# Selected configuration interaction with a rigorous bound on everything left out: 6 electrons in 5 orbitals of [O=CH···H···NO]⁻ with H1 1.33 Å from C and 1.29 Å from N

The reacting complex [O=CH···H···NO]⁻, with H1 1.33 Å from C and 1.29 Å from N, in a straight line. Bond lengths in Å: C–O3 1.19. We keep 6 electrons in 5 localized RHF/6-31G* orbitals, and freeze the other 26. Filled in the mean field: 1 = σ(H1–N), 2 = π(C–O3), 3 = σ(H1–C). Empty: 4 = π*(C–O3), 5 = σ*(C–H1–N). The exchange integrals (pq|pq) listed below are rounded up, to keep the repulsion positive.

H = Σ h_pq E_pq + ½ Σ (pq|rs) (E_pq E_rs − δ_qr E_ps), where E_pq = a†_p↑ a_q↑ + a†_p↓ a_q↓. It is defined by these rounded integrals, in millihartree, with h_pq = h_qp and (pq|rs) = (qp|rs) = (rs|pq). Any others are zero.
h11 = −2292, h22 = −2015, h33 = −2444, h44 = −1798, h55 = −1624, h13 = −167, h15 = 114, h24 = −118, h35 = −11
(11|11) = 775, (11|22) = 197, (11|33) = 351, (11|44) = 228, (11|55) = 542, (22|22) = 597, (22|33) = 361, (22|44) = 519, (22|55) = 295, (33|33) = 668, (33|44) = 473, (33|55) = 545, (44|44) = 561, (44|55) = 367, (55|55) = 624
(12|12) = 1, (13|13) = 16, (14|14) = 2, (15|15) = 113, (23|23) = 15, (24|24) = 146, (25|25) = 5, (34|34) = 50, (35|35) = 116, (45|45) = 15
(11|13) = 12, (11|15) = 110, (11|24) = 28, (11|35) = −100, (22|13) = −10, (22|15) = −38, (22|24) = −103, (22|35) = 64, (33|13) = 7, (33|15) = −91, (33|24) = 95, (33|35) = 64, (44|13) = −15, (44|15) = −53, (44|24) = 10, (44|35) = 98, (55|13) = 31, (55|15) = −49, (55|24) = 61, (55|35) = −56
(12|14) = 1, (12|23) = −2, (12|25) = −1, (12|34) = −3, (12|45) = −2, (13|15) = −25, (13|24) = −4, (13|35) = −32, (14|23) = −3, (14|25) = −2, (14|34) = −6, (14|45) = −4, (15|24) = −13, (15|35) = 2, (23|25) = 6, (23|34) = 25, (23|45) = 12, (24|35) = 28, (25|34) = 12, (25|45) = 7, (34|45) = 24

Proved bounds are rounded outwards, and the gaps between them come from the printed numbers. Means, estimates and other approximate numbers below are rounded one at a time, so a list of them can miss its exact total in the last digit, and one that shows as zero may just be small.

Let E be the lowest energy of 6 electrons with total spin 0. Diagonalizing H among a few configurations gives an upper bound, and second-order perturbation theory estimates what the others add. The aim is to turn that estimate into a lower bound, without using any matrix element between two of the others. Write n1 = E_11, T12 = E_12 + E_21 and so on.

## A cheap bound that depends only on the occupations

Let δn = n − (2, 2, 2, 0, 0), and let X_pq be δn_p for p = q and T_pq for p < q. Let W = ½ Σ (pq|rs) X_pq X_rs, summed over p ≤ q and r ≤ s. Then H − W is a one-electron operator, which is h plus the mean field's Hartree potential, less its Hartree energy and the self-interaction ½ Σ (pr|rq) E_pq:
H − W = −8322 − 99.5 δn1 − 87 δn2 − 116.5 δn3 + 255 δn4 + 703.5 δn5 − 155.5 T13 + 64 T15 − 48 T24 + 38.5 T35
Completing the square on each T in W leaves a screened repulsion between the δn alone. Rounded, with its diagonal lowered until an exact Cholesky factorization shows that W − W′ is a sum of squares, it is
W′ = 255 δn1² + 218.5 δn2² + 256 δn3² + 224 δn4² + 264.5 δn5² + 350 δn1 δn2 + 446 δn1 δn3 + 375 δn1 δn4 + 488 δn1 δn5 + 355 δn2 δn3 + 428 δn2 δn4 + 371 δn2 δn5 + 384 δn3 δn4 + 492 δn3 δn5 + 400 δn4 δn5
Squaring a_p ± a_q and its adjoint shows that ±T_pq is at most n_p + n_q, at most 4 − n_p − n_q, and so at most 2. Bound each T in H − W by the first of these if the mean field puts fewer than two electrons in p and q, by the second if it puts more, and otherwise by 2. Then H ≥ M, where
M = −8623 + 56 δn1 − 87 δn2 + 39 δn3 + 255 δn4 + 703.5 δn5 + W′

From here on, write the occupations in a row, and measure energies from that of the mean-field determinant 22200, which is −7890. M is −733 there, so it is a poor bound by itself. But it is positive for most occupations, and only eight of the 45 ways to occupy the orbitals with this spin have M ≤ 0:
22200: −733, 22110: −421, 22101: −40, 21210: −376.5, 21120: −73.5, 12210: −430, 12201: −54, 11220: −78.5

## Completing the square on the coupling

Let P project on some chosen occupations, with all their spin couplings, and Q on the rest. Take an energy L below the M of all the rest, and let D = Q (M − L) Q and C = Q H P. Then
H − L = (D + C)† D⁻¹ (D + C) + Q (H − M) Q + [P (H − L) P − C† D⁻¹ C].
The first two terms are nonnegative, so E ≥ L whenever the small matrix in brackets is. That matrix is second-order perturbation theory, with M in its denominators in place of the true energies. In each round below, the matrix in brackets was checked to be positive in exact arithmetic, and the upper bound, which is the lowest eigenvalue of PHP rounded up, was checked too. We stop if the two bounds differ by less than 1 millihartree plus 12% of the upper bound's size. Start with P as the occupations just listed.

## Round 1

P has eight states. The upper bound is 0.0, and the highest L that works is −183.2. The lowest eigenvector x of the matrix in brackets has its main weights of about 0.95 on 22200 and 0.05 on 21210.
For the main occupations outside P, the table shows the length v of the part of Hx that has them, the mean energy H̄ of that part, and how much it lowers the energy of x in perturbation theory and in the bound. The table has up to ten of them, those for which its last column is largest.

| occupations | v | H̄ | M | v²/(H̄ − L) | v²/(M − L) |
| --- | --- | --- | --- | --- | --- |
| 22020 | 40.7 | 1091 | 83 | 1.3 | 6.2 |
| 22002 | 115.9 | 1922 | 710 | 6.4 | 15.0 |
| 21111 | 57.1 | 1380 | 316.5 | 2.1 | 6.5 |
| 21012 | 23.8 | 2402 | 1066.5 | 0.2 | 0.5 |
| 20220 | 176.3 | 898 | 9 | 28.7 | 161.7 |
| 12120 | 7.3 | 1287 | 17 | 0.0 | 0.3 |
| 11211 | 28.8 | 1591 | 306.5 | 0.5 | 1.7 |
| 10221 | 7.4 | 1999 | 696 | 0.0 | 0.1 |
| 02202 | 113.2 | 2145 | 688 | 5.5 | 14.7 |
| 01212 | 24.4 | 2753 | 1052.5 | 0.2 | 0.5 |

Summed over everything outside P, with unrounded values, the energy of x is lowered by about 45.0 in perturbation theory and by 207.2 in the bound.
In the table, the difference is largest for 20220, so move that into P.

## Round 2

P has nine states. The upper bound is −24.4, and the highest L that works is −78.7. The lowest eigenvector x of the matrix in brackets has its main weights of about 0.98 on 22200 and 0.02 on 20220.

| occupations | v | H̄ | M | v²/(H̄ − L) | v²/(M − L) |
| --- | --- | --- | --- | --- | --- |
| 22020 | 45.5 | 1091 | 83 | 1.8 | 12.8 |
| 22002 | 115.9 | 1922 | 710 | 6.7 | 17.0 |
| 21111 | 45.7 | 1337 | 316.5 | 1.5 | 5.3 |
| 20121 | 11.0 | 1819 | 702 | 0.1 | 0.2 |
| 20022 | 17.1 | 2710 | 1452 | 0.1 | 0.2 |
| 12120 | 8.3 | 1287 | 17 | 0.1 | 0.7 |
| 11211 | 22.3 | 1584 | 306.5 | 0.3 | 1.3 |
| 02220 | 1.9 | 2192 | 81 | 0.0 | 0.0 |
| 02202 | 116.8 | 2145 | 688 | 6.1 | 17.8 |
| 00222 | 16.7 | 3189 | 1446 | 0.1 | 0.2 |

Summed over everything outside P, with unrounded values, the energy of x is lowered by about 16.7 in perturbation theory and by 55.5 in the bound.
In the table, the difference is largest for 22020, 22002, 21111 and 02202, so move those into P.

## Round 3

P has 14 states. The upper bound is −40.0, and the highest L that works is −67.5. The lowest eigenvector x of the matrix in brackets has its main weights of about 0.86 on 22200, 0.11 on 22020 and 0.02 on 20220.

| occupations | v | H̄ | M | v²/(H̄ − L) | v²/(M − L) |
| --- | --- | --- | --- | --- | --- |
| 21012 | 14.3 | 2402 | 1066.5 | 0.1 | 0.2 |
| 20121 | 16.2 | 1819 | 702 | 0.1 | 0.3 |
| 20022 | 27.4 | 2710 | 1452 | 0.3 | 0.5 |
| 12120 | 100.3 | 1287 | 17 | 7.4 | 119.1 |
| 12102 | 16.6 | 1679 | 634 | 0.2 | 0.4 |
| 12021 | 24.0 | 2096 | 720 | 0.3 | 0.7 |
| 11211 | 26.2 | 1562 | 306.5 | 0.4 | 1.8 |
| 02121 | 13.3 | 2706 | 722 | 0.1 | 0.2 |
| 02022 | 40.1 | 3190 | 1420 | 0.5 | 1.1 |
| 00222 | 23.4 | 3189 | 1446 | 0.2 | 0.4 |

Summed over everything outside P, with unrounded values, the energy of x is lowered by about 9.5 in perturbation theory and by 124.9 in the bound.
In the table, the difference is largest for 12120, so move that into P.

## Round 4

P has 15 states. The upper bound is −40.3, and the highest L that works is −44.9. The lowest eigenvector x of the matrix in brackets has its main weights of about 0.96 on 22200 and 0.03 on 20220.

Summed over everything outside P, with unrounded values, the energy of x is lowered by about 1.6 in perturbation theory and by 5.6 in the bound.
The two bounds are now close, so stop here.

## Result

So −7934.9 ≤ E ≤ −7930.3 is proved for this Hamiltonian. The window is 4.6 millihartree wide, against the 40.3 by which the upper bound lies below the mean-field determinant. Diagonalizing in floating point gives E ≈ −7931.7, which isn't part of the proof.

# The same method for 6 electrons in 5 orbitals of [O=CH···H···NO]⁻ with H1 1.80 Å from C and 1.10 Å from N

The reacting complex [O=CH···H···NO]⁻, with H1 1.80 Å from C and 1.10 Å from N, in a straight line. Bond lengths in Å: C–O3 1.19. We keep 6 electrons in 5 localized RHF/6-31G* orbitals, and freeze the other 26. Filled in the mean field: 1 = σ(H1–N), 2 = π(C–O3), 3 = sp(C). Empty: 4 = π*(C–O3), 5 = σ*(H1–N). The exchange integrals (pq|pq) listed below are rounded up, to keep the repulsion positive.

H = Σ h_pq E_pq + ½ Σ (pq|rs) (E_pq E_rs − δ_qr E_ps), where E_pq = a†_p↑ a_q↑ + a†_p↓ a_q↓. It is defined by these rounded integrals, in units of 5 millihartree, with h_pq = h_qp and (pq|rs) = (qp|rs) = (rs|pq). Any others are zero.
h11 = −477, h22 = −389, h33 = −431, h44 = −342, h55 = −301, h13 = −19, h15 = −19, h24 = −20, h35 = 9
(11|11) = 160, (11|22) = 36, (11|33) = 61, (11|44) = 42, (11|55) = 127, (22|22) = 120, (22|33) = 72, (22|44) = 103, (22|55) = 47, (33|33) = 124, (33|44) = 95, (33|55) = 81, (44|44) = 112, (44|55) = 57, (55|55) = 124
(13|13) = 2, (15|15) = 30, (23|23) = 3, (24|24) = 29, (25|25) = 1, (34|34) = 11, (35|35) = 14, (45|45) = 2
(11|13) = −3, (11|15) = −16, (11|24) = 5, (11|35) = 19, (22|15) = 5, (22|24) = −21, (22|35) = −12, (33|13) = 2, (33|15) = 12, (33|24) = 18, (33|35) = −18, (44|15) = 7, (44|24) = 3, (44|35) = −18, (55|13) = 2, (55|15) = 5, (55|24) = 8, (55|35) = 12
(13|15) = 7, (13|35) = 1, (15|24) = 2, (23|25) = −1, (23|34) = 5, (23|45) = −2, (24|35) = −5, (25|34) = −2, (25|45) = 1, (34|45) = −4

Let E be the lowest energy of 6 electrons with total spin 0.

## A cheap bound that depends only on the occupations

Let δn = n − (2, 2, 2, 0, 0), and let X_pq be δn_p for p = q and T_pq for p < q. Let W = ½ Σ (pq|rs) X_pq X_rs, summed over p ≤ q and r ≤ s. Then H − W is a one-electron operator, which is h plus the mean field's Hartree potential, less its Hartree energy and the self-interaction ½ Σ (pr|rq) E_pq:
H − W = −1609 − 59 δn1 − 9.5 δn2 + 6 δn3 + 61 δn4 + 123.5 δn5 − 20.5 T13 − 12 T15 − 10 T24 − 11 T35
Completing the square on each T in W leaves a screened repulsion between the δn alone. Rounded, with its diagonal lowered until an exact Cholesky factorization shows that W − W′ is a sum of squares, it is
W′ = 58 δn1² + 41 δn2² + 44.5 δn3² + 42 δn4² + 53 δn5² + 66 δn1 δn2 + 88 δn1 δn3 + 71 δn1 δn4 + 108 δn1 δn5 + 66 δn2 δn3 + 82 δn2 δn4 + 68 δn2 δn5 + 71 δn3 δn4 + 90 δn3 δn5 + 73 δn4 δn5
Squaring a_p ± a_q and its adjoint shows that ±T_pq is at most n_p + n_q, at most 4 − n_p − n_q, and so at most 2. Bound each T in H − W by the first of these if the mean field puts fewer than two electrons in p and q, by the second if it puts more, and otherwise by 2. Then H ≥ M, where
M = −1675 − 38.5 δn1 − 9.5 δn2 + 26.5 δn3 + 61 δn4 + 123.5 δn5 + W′

From here on, write the occupations in a row, and measure energies from that of the mean-field determinant 22200, which is −1524. M is −151 there, so it is a poor bound by itself. But it is positive for most occupations, and only eight of the 45 ways to occupy the orbitals with this spin have M ≤ 0:
22200: −151, 22110: −101, 22101: −46.5, 22020: −20, 21210: −79.5, 21120: −32.5, 20220: −6, 12210: −22.5

## Completing the square on the coupling

In each round below, the matrix in brackets was checked to be positive in exact arithmetic, and the upper bound, which is the lowest eigenvalue of PHP rounded up, was checked too. Start with P as the occupations just listed.

## Round 1

P has eight states. The upper bound is −5.26, and the highest L that works is −14.55. The lowest eigenvector x of the matrix in brackets has its main weights of about 0.97 on 22200 and 0.02 on 20220.

| occupations | v | H̄ | M | v²/(H̄ − L) | v²/(M − L) |
| --- | --- | --- | --- | --- | --- |
| 22002 | 16.15 | 372.0 | 73 | 0.67 | 2.98 |
| 21111 | 9.19 | 235.4 | 25 | 0.34 | 2.14 |
| 20121 | 3.52 | 324.0 | 98.5 | 0.04 | 0.11 |
| 20022 | 2.14 | 520.0 | 218 | 0.01 | 0.02 |
| 12201 | 1.46 | 222.0 | 14 | 0.01 | 0.07 |
| 12120 | 1.94 | 279.0 | 57.5 | 0.01 | 0.05 |
| 11211 | 3.34 | 334.5 | 85.5 | 0.03 | 0.11 |
| 02202 | 28.90 | 414.0 | 185 | 1.95 | 4.19 |
| 02022 | 1.87 | 580.0 | 316 | 0.01 | 0.01 |
| 00222 | 4.46 | 614.0 | 330 | 0.03 | 0.06 |

Summed over everything outside P, with unrounded values, the energy of x is lowered by about 3.11 in perturbation theory and by 9.76 in the bound.
In the table, the difference is largest for 22002, 21111 and 02202, so move those into P.

## Round 2

P has twelve states. The upper bound is −8.12, and the highest L that works is −9.57. The lowest eigenvector x of the matrix in brackets has its main weights of about 0.96 on 22200 and 0.02 on 20220.

| occupations | v | H̄ | M | v²/(H̄ − L) | v²/(M − L) |
| --- | --- | --- | --- | --- | --- |
| 21012 | 2.72 | 462.0 | 144.5 | 0.02 | 0.05 |
| 20121 | 2.79 | 324.0 | 98.5 | 0.02 | 0.07 |
| 20022 | 3.67 | 520.0 | 218 | 0.03 | 0.06 |
| 12201 | 4.90 | 222.0 | 14 | 0.10 | 1.02 |
| 12120 | 2.05 | 279.0 | 57.5 | 0.01 | 0.06 |
| 12102 | 2.38 | 314.0 | 114.5 | 0.02 | 0.05 |
| 12021 | 1.03 | 388.0 | 145 | 0.00 | 0.01 |
| 11211 | 3.59 | 333.0 | 85.5 | 0.04 | 0.14 |
| 02022 | 2.91 | 580.0 | 316 | 0.01 | 0.03 |
| 00222 | 7.11 | 614.0 | 330 | 0.08 | 0.15 |

Summed over everything outside P, with unrounded values, the energy of x is lowered by about 0.34 in perturbation theory and by 1.63 in the bound.
In the table, the difference is largest for 12201, so move that into P.

## Round 3

P has 13 states. The upper bound is −8.19, and the highest L that works is −8.84. The lowest eigenvector x of the matrix in brackets has its main weights of about 0.96 on 22200 and 0.02 on 20220.

Summed over everything outside P, with unrounded values, the energy of x is lowered by about 0.26 in perturbation theory and by 0.69 in the bound.
The two bounds are now close, so stop here.

## Result

So −1532.84 ≤ E ≤ −1532.19 is proved for this Hamiltonian. The window is 0.65 wide (about 3.3 millihartree), against the 8.19 by which the upper bound lies below the mean-field determinant. Diagonalizing in floating point gives E ≈ −1532.43, which isn't part of the proof.

# The same method for 6 electrons in 5 orbitals of [O=CH···H···NO]⁻ with H1 2.39 Å from C and 1.07 Å from N

The reacting complex [O=CH···H···NO]⁻, with H1 2.39 Å from C and 1.07 Å from N, in a straight line. Bond lengths in Å: C–O3 1.19. We keep 6 electrons in 5 localized RHF/6-31G* orbitals, and freeze the other 26. Filled in the mean field: 1 = σ(H1–N), 2 = π(C–O3), 3 = sp(C). Empty: 4 = π*(C–O3), 5 = σ*(H1–N). The exchange integrals (pq|pq) listed below are rounded up, to keep the repulsion positive.

H = Σ h_pq E_pq + ½ Σ (pq|rs) (E_pq E_rs − δ_qr E_ps), where E_pq = a†_p↑ a_q↑ + a†_p↓ a_q↓. It is defined by these rounded integrals, in millihartree, with h_pq = h_qp and (pq|rs) = (qp|rs) = (rs|pq). Any others are zero.
h11 = −2256, h22 = −1877, h33 = −1960, h44 = −1618, h55 = −1351, h13 = −27, h15 = −50, h24 = −79, h35 = 52
(11|11) = 795, (11|22) = 154, (11|33) = 240, (11|44) = 173, (11|55) = 652, (22|22) = 604, (22|33) = 355, (22|44) = 512, (22|55) = 185, (33|33) = 608, (33|44) = 472, (33|55) = 297, (44|44) = 562, (44|55) = 216, (55|55) = 617
(13|13) = 5, (15|15) = 160, (23|23) = 15, (24|24) = 140, (25|25) = 1, (34|34) = 55, (35|35) = 36, (45|45) = 4
(11|13) = −20, (11|15) = −71, (11|24) = 16, (11|35) = 70, (22|13) = 1, (22|15) = 19, (22|24) = −106, (22|35) = −46, (33|13) = 6, (33|15) = 42, (33|24) = 90, (33|35) = −78, (44|13) = 2, (44|15) = 25, (44|24) = 16, (44|35) = −70, (55|13) = −4, (55|15) = 6, (55|24) = 24, (55|35) = 55
(13|15) = 24, (13|35) = 1, (15|24) = 5, (15|35) = −2, (23|25) = −3, (23|34) = 27, (23|45) = −6, (24|35) = −18, (25|34) = −6, (25|45) = 1, (34|45) = −13

Let E be the lowest energy of 6 electrons with total spin 0.

## A cheap bound that depends only on the occupations

Let δn = n − (2, 2, 2, 0, 0), and let X_pq be δn_p for p = q and T_pq for p < q. Let W = ½ Σ (pq|rs) X_pq X_rs, summed over p ≤ q and r ≤ s. Then H − W is a one-electron operator, which is h plus the mean field's Hartree potential, less its Hartree energy and the self-interaction ½ Σ (pr|rq) E_pq:
H − W = −7615 − 358 δn1 − 31 δn2 + 86.5 δn3 + 315.5 δn4 + 508 δn5 − 45 T13 − 38 T15 − 48 T24 − 48.5 T35
Completing the square on each T in W leaves a screened repulsion between the δn alone. Rounded, with its diagonal lowered until an exact Cholesky factorization shows that W − W′ is a sum of squares, it is
W′ = 252 δn1² + 207 δn2² + 202 δn3² + 209 δn4² + 238 δn5² + 300 δn1 δn2 + 409 δn1 δn3 + 332 δn1 δn4 + 468 δn1 δn5 + 302 δn2 δn3 + 401 δn2 δn4 + 304 δn2 δn5 + 321 δn3 δn4 + 407 δn3 δn5 + 333 δn4 δn5
Squaring a_p ± a_q and its adjoint shows that ±T_pq is at most n_p + n_q, at most 4 − n_p − n_q, and so at most 2. Bound each T in H − W by the first of these if the mean field puts fewer than two electrons in p and q, by the second if it puts more, and otherwise by 2. Then H ≥ M, where
M = −7884 − 313 δn1 − 31 δn2 + 131.5 δn3 + 315.5 δn4 + 508 δn5 + W′

From here on, write the occupations in a row, and measure energies from that of the mean-field determinant 22200, which is −7223. M is −661 there, so it is a poor bound by itself. But it is positive for most occupations, and only five of the 45 ways to occupy the orbitals with this spin have M ≤ 0:
22200: −661, 22110: −387, 22101: −251.5, 21210: −299.5, 21120: −27.5

## Completing the square on the coupling

In each round below, the matrix in brackets was checked to be positive in exact arithmetic, and the upper bound, which is the lowest eigenvalue of PHP rounded up, was checked too. Start with P as the occupations just listed.

## Round 1

P has five states. The upper bound is 0.0, and the highest L that works is −144.2. The lowest eigenvector x of the matrix in brackets has its main weights of about 0.97 on 22200 and 0.03 on 21210.

| occupations | v | H̄ | M | v²/(H̄ − L) | v²/(M − L) |
| --- | --- | --- | --- | --- | --- |
| 22020 | 46.5 | 758 | 67 | 2.4 | 10.2 |
| 22002 | 42.2 | 1913 | 224 | 0.9 | 4.8 |
| 21111 | 39.2 | 1094 | 120 | 1.2 | 5.8 |
| 21012 | 5.4 | 2317 | 605.5 | 0.0 | 0.0 |
| 20220 | 168.8 | 940 | 92 | 26.3 | 120.6 |
| 12201 | 3.2 | 1066 | 182 | 0.0 | 0.0 |
| 12102 | 4.1 | 1460 | 601.5 | 0.0 | 0.0 |
| 11211 | 11.4 | 1616 | 540.5 | 0.1 | 0.2 |
| 02202 | 156.0 | 1920 | 1069 | 11.8 | 20.1 |
| 01212 | 29.0 | 2480 | 1424.5 | 0.3 | 0.5 |

Summed over everything outside P, with unrounded values, the energy of x is lowered by about 43.0 in perturbation theory and by 162.5 in the bound.
In the table, the difference is largest for 20220, so move that into P.

## Round 2

P has six states. The upper bound is −21.5, and the highest L that works is −72.4. The lowest eigenvector x of the matrix in brackets has its main weights of about 0.98 on 22200 and 0.02 on 20220.

| occupations | v | H̄ | M | v²/(H̄ − L) | v²/(M − L) |
| --- | --- | --- | --- | --- | --- |
| 22020 | 50.6 | 758 | 67 | 3.1 | 18.4 |
| 22002 | 44.1 | 1913 | 224 | 1.0 | 6.6 |
| 21111 | 32.5 | 1077 | 120 | 0.9 | 5.5 |
| 20121 | 12.6 | 1482 | 521.5 | 0.1 | 0.3 |
| 20022 | 4.9 | 2583 | 1017 | 0.0 | 0.0 |
| 12201 | 2.0 | 1066 | 182 | 0.0 | 0.0 |
| 12102 | 4.5 | 1460 | 601.5 | 0.0 | 0.0 |
| 11211 | 8.8 | 1616 | 540.5 | 0.0 | 0.1 |
| 02202 | 156.8 | 1920 | 1069 | 12.3 | 21.5 |
| 00222 | 21.6 | 2902 | 1810 | 0.2 | 0.2 |

Summed over everything outside P, with unrounded values, the energy of x is lowered by about 17.7 in perturbation theory and by 52.7 in the bound.
In the table, the difference is largest for 22020, 22002, 21111 and 02202, so move those into P.

## Round 3

P has eleven states. The upper bound is −38.9, and the highest L that works is −40.7. The lowest eigenvector x of the matrix in brackets has its main weights of about 0.96 on 22200 and 0.02 on 20220.

Summed over everything outside P, with unrounded values, the energy of x is lowered by about 0.8 in perturbation theory and by 1.8 in the bound.
The two bounds are now close, so stop here.

## Result

So −7263.7 ≤ E ≤ −7261.9 is proved for this Hamiltonian. The window is 1.8 millihartree wide, against the 38.9 by which the upper bound lies below the mean-field determinant. Diagonalizing in floating point gives E ≈ −7262.7, which isn't part of the proof.